The dipole moment μ_z of HSP from energy bounds alone

HSP lies in the yz plane, with z pointing from S to P and H on the +y side. It has S–H = 1.39 Å, S–P = 1.99 Å and ∠HSP = 108°. Ĥ is the Coulomb Hamiltonian of 8 electrons (24 more are frozen) in 8 orbitals: 11a′² 12a′² 3a″² 13a′² of Hartree–Fock (RHF) in cc-pVDZ, and the span of their 4 most occupied MP2 natural virtuals. Its rounded integrals define a finite-basis problem, not the continuum one. Energies are in mEh, with totals counted from E(RHF) = −738.797 Eh. The Fock levels are 11a′ −551 (55% on S), 12a′ −448 (51% on S), 3a″ −429 (85% on S), 13a′ −301 (89% on P), 4a″ 88 (80% on P), 14a′ 294 (57% on P), 15a′ 333 and 16a′ 628. Percentages are uncertified weights of orbitals on atoms and, below, of vectors in excitations i → a of the RHF determinant (only the largest are listed).

ψ is the lowest of 924 ¹A′ states (in Cs), and A is the dipole moment μ_z, Σqz over all charges q, about the centre of nuclear charge (in D). Operators are projected on these states. Enclose ⟨A⟩ in ψ from the concavity of the lowest energy of Ĥ + λA, using a sharp floor under the second level and these trial states, found anew at each λ in fixed orbitals: configuration interaction with at most a given number of unpaired electrons, the seniority. Bounds are rounded outwards. Widths are taken from the printed bounds; other table entries, intermediate steps and diagnostics use unrounded values.

As exceptions, the worked example's bounds on ⟨A⟩, its δ, each λ* and ratios quoted in the text come from the printed numbers. The Ritz bound U is rounded up, and Temple's L down.

Shell by shell, RHF gives −2.054 (frozen electrons) + 2×2.361 (11a′) − 2×0.790 (12a′) + 2×2.894 (3a″) − 2×3.777 (13a′) ≈ −0.68. A's spectrum lies between A₋ = −34.9 and A₊ = 32. With ψ as a trial state, the lowest ¹A′ level of Ĥ + λ(A + 0.7) obeys E₀(λ) ≤ E₀(0) + λ(⟨A⟩ + 0.7). So ⟨A⟩ is enclosed by a Ritz bound U ≥ E₀(0) and Temple's L = E − σ²/(β − E) ≤ E₀(±λ), where E and σ are a trial state's mean energy and spread. β is the second level (at λ = 0, 80% 13a′² → 4a″²) rounded down, and is proved by an untimed Cholesky factorization after lifting the lowest state. λ is in mEh per D.

Seniority 2 (390 functions) has U = −32.9. At λ = 20, L = −81.95 − 145.57²/(163 + 81.95) ≈ −168.5, so ⟨A⟩ ≥ −0.7 + (−168.5 + 32.9)/20 ≈ −8. At λ = −20, L = −72.35 − 143.40²/(131 + 72.35) ≈ −173.5, so ⟨A⟩ ≤ −0.7 + (−32.9 + 173.5)/20 ≈ 7.
λ | E | σ | β | L | ⟨A⟩
−50 | −255.4 | 158 | −80 | −397.1 | ≤ 7
−20 | −72.3 | 143 | 131 | −173.5 | ≤ 7
−10 | −42.3 | 159 | 171 | −160.5 | ≤ 13
−5 | −34.9 | 164 | 185 | −157.5 | ≤ 25
0 | −33.0 | 167 | 194 | −155.3 | –
5 | −36.8 | 166 | 197 | −154.2 | ≥ −25
10 | −46.4 | 161 | 192 | −155.5 | ≥ −13
20 | −81.9 | 146 | 163 | −168.5 | ≥ −8
50 | −282.7 | 168 | −59 | −408.3 | ≥ −9

Summed over excited states, the uncertified curvature −E₀″(0) is χ = 2×1.76²/360 (65% 13a′ → 15a′) + 2×2.37²/505 (32% 12a′ → 14a′) + 2×2.93²/620 (49% 11a′ → 15a′) + 2×3.06²/685 (37% 13a′ → 16a′) + … ≈ 0.186. If the uncertainty δ = U − L(0) = 122.4 and χ stayed constant, ±λ would give a width of 2δ/λ + χλ, which is least, 13, at λ* = √(244.8/0.186) ≈ 36. Of the actual 15, rounding aside, about 55% comes from the errors of L, 27% from curvature and the rest from the error of U.

For each trial space, trying round λ in a range set by λ*, the excitation gap and A's spread, and with the width in units of 0.255, the distance from RHF's −0.676 to the uncertified true −0.931:
trial | dimension | ms each | δ | λ* | best λ tried | lower | upper | width
RHF | 1 | <0.1 | 340 | 60 | ±20 | −31 | A₊ | 250
seniority 0 | 70 | 0.4 | 170 | 43 | ±20 | −18 | 20 | 150
seniority 2 | 390 | 5 | 120 | 36 | ±20 | −8 | 7 | 59
seniority 4 | 750 | 32 | 2.6 | 5.3 | ±5 | −2.1 | 0.2 | 9.0
seniority 6 | 910 | 61 | 0.28 | 1.7 | ±2 | −1.26 | −0.60 | 2.6

From seniority 2 to seniority 6, δ shrinks 430-fold and the width 23-fold. Every interval contains the RHF value, −0.676, so the direction of the correlation shift is not decided. ⟨A⟩ is negative, as seniority 6 is the first to prove. Of the uncertified shift, −0.255, changes of occupation (chiefly 12a′ −0.029, 3a″ −0.041, 13a′ −0.028, 4a″ +0.048 and 14a′ +0.030) supply −0.110. The other −0.145 is off-diagonal, A_pq times the density matrix, with its largest terms from 3a″–4a″ (2×3.20×(−0.0790) ≈ −0.51), 13a′–15a′ (2×2.36×0.0450 ≈ 0.21) and 12a′–14a′ (2×3.75×0.0103 ≈ 0.077).

Varying S–P, with new orbitals but λ kept near its best value above, seniority 6 gives:
S–P | RHF value | β − U | δ | λ | lower | upper
1.70 Å | −1.22 | 263 | 0.40 | ±2 | −1.69 | −0.97
1.99 Å | −0.68 | 252 | 0.28 | ±2 | −1.26 | −0.60
2.30 Å | 0.49 | 198 | 0.24 | ±2 | −0.18 | 0.49
2.70 Å | 1.93 | 112 | 0.26 | ±1 | 0.97 | 1.78

So ⟨A⟩ has opposite signs at 1.99 Å and 2.70 Å.